The order of the levels of a sum of two powers

In the continuum in three dimensions, H = −∇² + V(r) (ħ = 1, mass ½), with V(r) = r^(5/2) + 4r. A level's label starts with its number of radial nodes plus one. In what order do the lowest levels come, and how short a proof does each step have?

Bounds are rounded outwards (lower ones down, upper ones up), and each staircase's heights away from the curve that it bounds, sometimes with an extra margin. Gaps between levels come from the printed numbers.

At a fixed energy ε, the reduced radial function obeys w″ = Qw, with Q = ℓ(ℓ + 1)/r² + (V − ε). By Sturm's theorem its zeros count the sector's levels below ε, and raising Q can only remove zeros. So a staircase above Q can prove that one level is below ε, and a staircase below Q that the next is above. The table lists consecutive levels from a validated integration, with the running number of states, not counting spin. It then gives the uncertified kinetic energy, the gap to the next level, between the middles of their intervals and relative to the lower one's kinetic energy, a separating ε, and the fewest steps found for the two staircases, with at most 60 each and round radii.

level | E between | states | ⟨T⟩ | gap | ε | steps
1s | 6.930 and 6.931 | 1 | 2.74 | 133% | 9 | 4 + 3
1p | 10.575 and 10.576 | 4 | 4.36 | 75% | 12 | 9 + 5
2s | 13.833 and 13.834 | 5 | 5.95 | 3.8% | – | none found
1d | 14.058 and 14.059 | 10 | 5.97 | 54% | 15 | 12 + 5
2p | 17.291 and 17.292 | 13 | 7.60 | 2.3% | – | none found
1f | 17.468 and 17.469 | 20 | 7.59 | 41% | 19 | 9 + 8
3s | 20.568 and 20.569 | 21 | 9.25 | 1.5% | – | none found
2d | 20.710 and 20.711 | 26 | 9.25 | 1.4% | – | none found
1g | 20.839 and 20.840 | 35 | 9.22 | – | – | –

Three of these pairs of staircases are written out below. On a step of height ±k², let a be k times its length. Then y = w′/w becomes k(y + k tanh a)/(k + y tanh a) for +k², and k(y − k tan a)/(k + y tan a) for −k². w starts at zero, and the last step adds a zero if it's entered with y < −k. A wall is an infinitely high step, which starts w at zero or ends the count. Each row gives the radius where a step ends, its height (proved in interval arithmetic), a, the new y and the zeros so far. The proof itself uses unrounded a and y.

For 1p < 12, Q = 2/r² − 12 + 4r + r^(5/2), and a staircase above Q must give at least one zero:
r | height | a | y | zeros
0.235 | wall | – | ∞ | 0
0.44 | 25.19 | 1.029 | 6.489 | 0
0.64 | 0.22 | 0.09381 | 2.848 | 0
1.2 | −4.22 | 1.150 | −0.4261 | 0
1.4 | −3.06 | 0.3499 | −1.168 | 0
1.65 | −1.16 | 0.2693 | −2.091 | 0
1.95 | 1.64 | 0.3842 | −4.037 | 0
2.75 | 11.81 | 2.749 | 3.805 | 1
∞ | wall | – | – | 1

For 2s > 12, Q = −12 + 4r + r^(5/2), and a staircase below Q must give at most one zero:
r | height | a | y | zeros
1.1 | −12.1 | 3.826 | 4.260 | 1
1.4 | −6.4 | 0.7589 | 0.7164 | 1
1.7 | −4.1 | 0.6075 | −0.5547 | 1
2.05 | −1.5 | 0.4287 | −1.405 | 1
∞ | 2.2 | – | k ≈ 1.483 | 1

For 1d < 15, Q = 6/r² − 15 + 4r + r^(5/2), and a staircase above Q must give at least one zero:
r | height | a | y | zeros
0.35 | wall | – | ∞ | 0
0.55 | 35.46 | 1.191 | 7.167 | 0
0.71 | 7.26 | 0.4311 | 3.971 | 0
0.85 | 0.17 | 0.05772 | 2.568 | 0
1 | −2.62 | 0.2428 | 1.556 | 0
1.4 | −3.99 | 0.7990 | −0.2758 | 0
1.6 | −3.01 | 0.3470 | −0.9583 | 0
1.8 | −1.6 | 0.2530 | −1.598 | 0
2 | 0.16 | 0.08000 | −2.300 | 0
2.3 | 3.36 | 0.5499 | −3.718 | 0
2.9 | 11.64 | 2.047 | 7.751 | 1
∞ | wall | – | – | 1

For 2p > 15, Q = 2/r² − 15 + 4r + r^(5/2), and a staircase below Q must give at most one zero:
r | height | a | y | zeros
0.38 | 0.45 | 0.2549 | 2.688 | 0
1.55 | −8.18 | 3.346 | 1.753 | 1
1.9 | −4.98 | 0.7811 | −0.2585 | 1
2.25 | −1.88 | 0.4799 | −1.078 | 1
∞ | 1.98 | – | k ≈ 1.407 | 1

For 1f < 19, Q = 12/r² − 19 + 4r + r^(5/2), and a staircase above Q must give at least one zero:
r | height | a | y | zeros
0.55 | wall | – | ∞ | 0
0.81 | 23.1 | 1.250 | 5.667 | 0
1 | 3.13 | 0.3361 | 3.062 | 0
1.2 | −1.99 | 0.2821 | 1.628 | 0
1.7 | −4.27 | 1.033 | −0.7915 | 0
1.95 | −2.73 | 0.4131 | −1.918 | 0
2.25 | −0.03 | 0.05196 | −4.546 | 0
3 | 9.93 | 2.363 | 3.475 | 1
∞ | wall | – | – | 1

For 3s > 19, Q = −19 + 4r + r^(5/2), and a staircase below Q must give at most two zeros:
r | height | a | y | zeros
0.86 | −19.1 | 3.759 | 6.162 | 1
1.15 | −14.9 | 1.119 | −0.4195 | 1
1.75 | −13 | 2.163 | 4.209 | 2
2 | −8 | 0.7071 | 0.7888 | 2
2.2 | −5.4 | 0.4648 | −0.3216 | 2
2.4 | −3.1 | 0.3521 | −1.038 | 2
2.7 | −0.5 | 0.2121 | −1.741 | 2
∞ | 3.7 | – | k ≈ 1.924 | 2